Delsarte–Yudin and Cohn–Woo three-point bounds for 7 particles on the sphere S² with the long-range repulsion −r

N = 7 classical particles lie on the unit sphere in ℝ³, and r is the chord between two. The energy E sums −r over all 21 pairs, and E₀ is its minimum.

Bounds are rounded outwards (lower ones down, upper ones up). The percentages that pairs and triples leave or close come from the printed bounds.

With t = x·y = 1 − r²/2, a pair has f(t) = −(2 − 2t)^(1/2). The zonal polynomials of S² are P₁ = t, P₂ = (3t² − 1)/2, P₃ = (5t³ − 3t)/2, P₄ = (35t⁴ − 30t² + 3)/8, … By the addition theorem, each structure factor S_k = 1 + (2/7) Σ_pairs P_k(t) is a sum of squares. For h = Σ c_k P_k,
E = 24.5 c₀ − 3.5 h(1) + Σ_pairs (f − h) + 3.5 Σ_(k≥1) c_k S_k,
so E₀ ≥ 24.5 c₀ − 3.5 h(1) if h ≤ f and c₁, c₂, … ≥ 0.

Where should h touch f? The uniform moments are ⟨t^j⟩ = 0, 1/3, 0, 1/5, … If S₁ to S_m vanished, a particle's 6 partners would have Σ t^j = 7⟨t^j⟩ − 1 = −1, 4/3, −1, 2/5, … up to j = m. Rule m, the Gauss or Radau quadrature for these sums, puts w partners at each root t of a polynomial. As f's derivatives are nonnegative, its Hermite interpolant there is an h ≤ f. Each has c_k ≥ 0, and proves E₀ ≥ 3.5 Σ w f. The last column is the rule's own 1 + Σ w P_(m+1)(t), which no real configuration can make negative. All entries are calculated from the unrounded t and w.
m | polynomial | t (w) | f(t) | lower bound | S_(m+1)
1 | 6t + 1 | −1/6 (6) | −1.528 | −32.079 | −1.8
2 | (t + 1)(15t − 1) | −1 (1.31), 1/15 (4.69) | −2.000, −1.366 | −31.6028 | −0.78
3 | 9t² + 6t − 1 | −0.805 (1.94), 0.138 (4.06) | −1.900, −1.313 | −31.5559 | 1.8
At m = 4, the rule has a root outside (−1, 1). Rule 3 has S₅ = 2.7, S₆ = −0.56, S₇ = 0.48, S₈ = 1.3, S₉ = 1.7. Imposing S_k ≥ 0 up to k = 16 gives −31.5546.

For an explicit h of degree 3, round the nodes to −0.8, −0.8, 0.1, 0.1 (doubled where h is tangent). Calculated unrounded and shown to 5 decimals, f's divided differences are
order 0: −1.89737, −1.89737, −1.34164, −1.34164
order 1: 0.52705, 0.61747, 0.74536
order 2: 0.10047, 0.14209
order 3: 0.04624
h = −1.89737 + 0.52705(t + 0.8) + 0.10047(t + 0.8)² + 0.04624(t + 0.8)²(t − 0.1)
= −1.41439 + 0.71t + 0.16984t² + 0.04624t³
= −1.35777 + 0.73775 P₁ + 0.11322 P₂ + 0.0185 P₃.
Here f − h = (t + 0.8)²(t − 0.1)² f⁽⁴⁾(ξ)/24 ≥ 0, h(1) = −0.4883 and E₀ ≥ −31.557.

Could real particles follow rule 3? Call its shells A, B. The polynomials ℓ_a = Σ ℓ_ak P_k that are 1 on shell a and 0 on the others are 0.1464 − 1.0607 P₁, 0.8536 + 1.0607 P₁. Sums of their products would be uniform averages, so a pair in shell c, at t, would carry 7 Σ ℓ_ak ℓ_bk P_k(t)/n_k − ℓ_a(1)δ_bc − ℓ_b(1)δ_ac triangles with the other sides a and b, where n_k = 1, 3 counts harmonics. The table uses the unrounded t and ℓ.
ab on c | Gram determinant | count
AA on A | −1.985 | −0.134
AB on A | −0.135 | 1.073
BB on A | 0.284 | 2.987
AA on B | −0.135 | 0.513
AB on B | 0.284 | 1.427
BB on B | 0.948 | 1.634
The count is negative for AA on A. The count is positive, although a negative determinant forbids the triangle, for AB on A and AA on B. About one particle, each of its B partners would see others at azimuthal cosines −0.84 (×1.427), 0.121 (×1.634), so (from the unrounded values) their structure factors on S¹ would start 0, 0, 0.63, 1.5, 3.31, −1.58, first negative at k = 6.

For three distinct particles x, y, z let u = x·y, v = x·z, p = y·z − uv and q = (1 − u²)(1 − v²). The zonal polynomials of the azimuths about x become Q₀ = 1, Q₁ = p, Q₂ = 2p² − q, Q₃ = 4p³ − 3pq, Q₄ = 8p⁴ − 8p²q + q², Q₅ = 16p⁵ − 20p³q + 5pq², … Averaged over triples, M_k[i, j] = 5⟨u^i v^j Q_k⟩ + ⟨u^(i+j) (1 − u²)^k⟩ is positive semidefinite, by the same addition theorem, and the Gram determinant requires q ≥ p². A semidefinite program adds this up to total degree D, and interval arithmetic verifies its bound.
D | moments | nearest shells t (w) with w > 0.06, uncertified | lower bound | seconds
6 | 22 | −1 (0.5), −0.75 (1.4), 0.02 (2.4), 0.26 (1.7) | −31.5451 | 0.1
8 | 40 | −1 (0.3), −0.81 (1.3), −0.24 (1.1), 0.15 (2.6), 0.33 (0.7) | −31.53665 | 0.2
10 | 66 | −1 (0.3), −0.8 (1.2), −0.4 (0.6), −0.02 (1.6), 0.25 (2.2) | −31.53392 | 0.7
12 | 101 | …, −0.84 (0.9), −0.64 (0.6), −0.25 (0.7), 0.04 (1.7), 0.27 (1.9) | −31.53278 | 1.7
14 | 146 | …, −0.73 (0.7), −0.38 (0.5), −0.06 (1.2), 0.18 (1.8), 0.31 (0.9) | −31.53245 | 7.0
16 | 203 | …, −0.56 (0.4), −0.22 (0.7), 0.02 (1.2), 0.21 (1.4), 0.3 (0.8) | −31.53222 | 21
At D = 16 the partners aren't all resolved into sharp shells. Each t is a group's mean, and the rms spread about the means is 0.02.

The best of 1000 numerical descents has, numerically, the point group C2 and 4 kinds of site (2 + 2 + 2 + 1). Its pairs lie at t = −0.998 (×1), −0.846 (×1), −0.808 (×2), −0.744 (×2), −0.201 (×2), −0.092 (×2), 0.029 (×2), 0.109 (×2), 0.153 (×2), 0.278 (×2), 0.295 (×2), 0.305 (×1), where f = −1.999, −1.921, −1.902, −1.867, −1.550, −1.478, −1.393, −1.335, −1.301, −1.202, −1.188, −1.179 (at the unrounded t). Its verified energy gives −31.53222 ≤ E₀ ≤ −31.53092. Random positions average −28.000, so the correlation energy (the amount that the upper bound saves) is 3.531. Pairs alone leave 0.67% of the correlation energy. Triples close 40.1% of that at D = 6, 75.8% at D = 8, 87.3% at D = 10, 92.1% at D = 12, 93.5% at D = 14 and 94.5% at D = 16, leaving 0.037%.

At D = 8 the gain over pairs (uncertified) falls to 94% without M₀, 33% without M₁, 44% without M₂ and 89% without M₃. It stays above 95% without any one of q ≥ p² and M₄. At D = 16, S₁ to S₇ are 0, 0.011, 0.14, 1.9, 1.7, 0.57, 0.46 in the relaxed optimum (where 0 means under 10⁻⁴) and 3.6×10⁻⁷, 0.020, 0.099, 2.0, 1.8, 0.33, 0.62 in the trial. On the trial, the certificate's slack comes from M₂ (32%), penalized triangles (29%), M₄ (13%), M₃ (11%), M₀ (7%) and smaller terms (8%). No pair's slack can exceed the gap, so interval bounds on it show that a ground state has every r ≥ 0.4.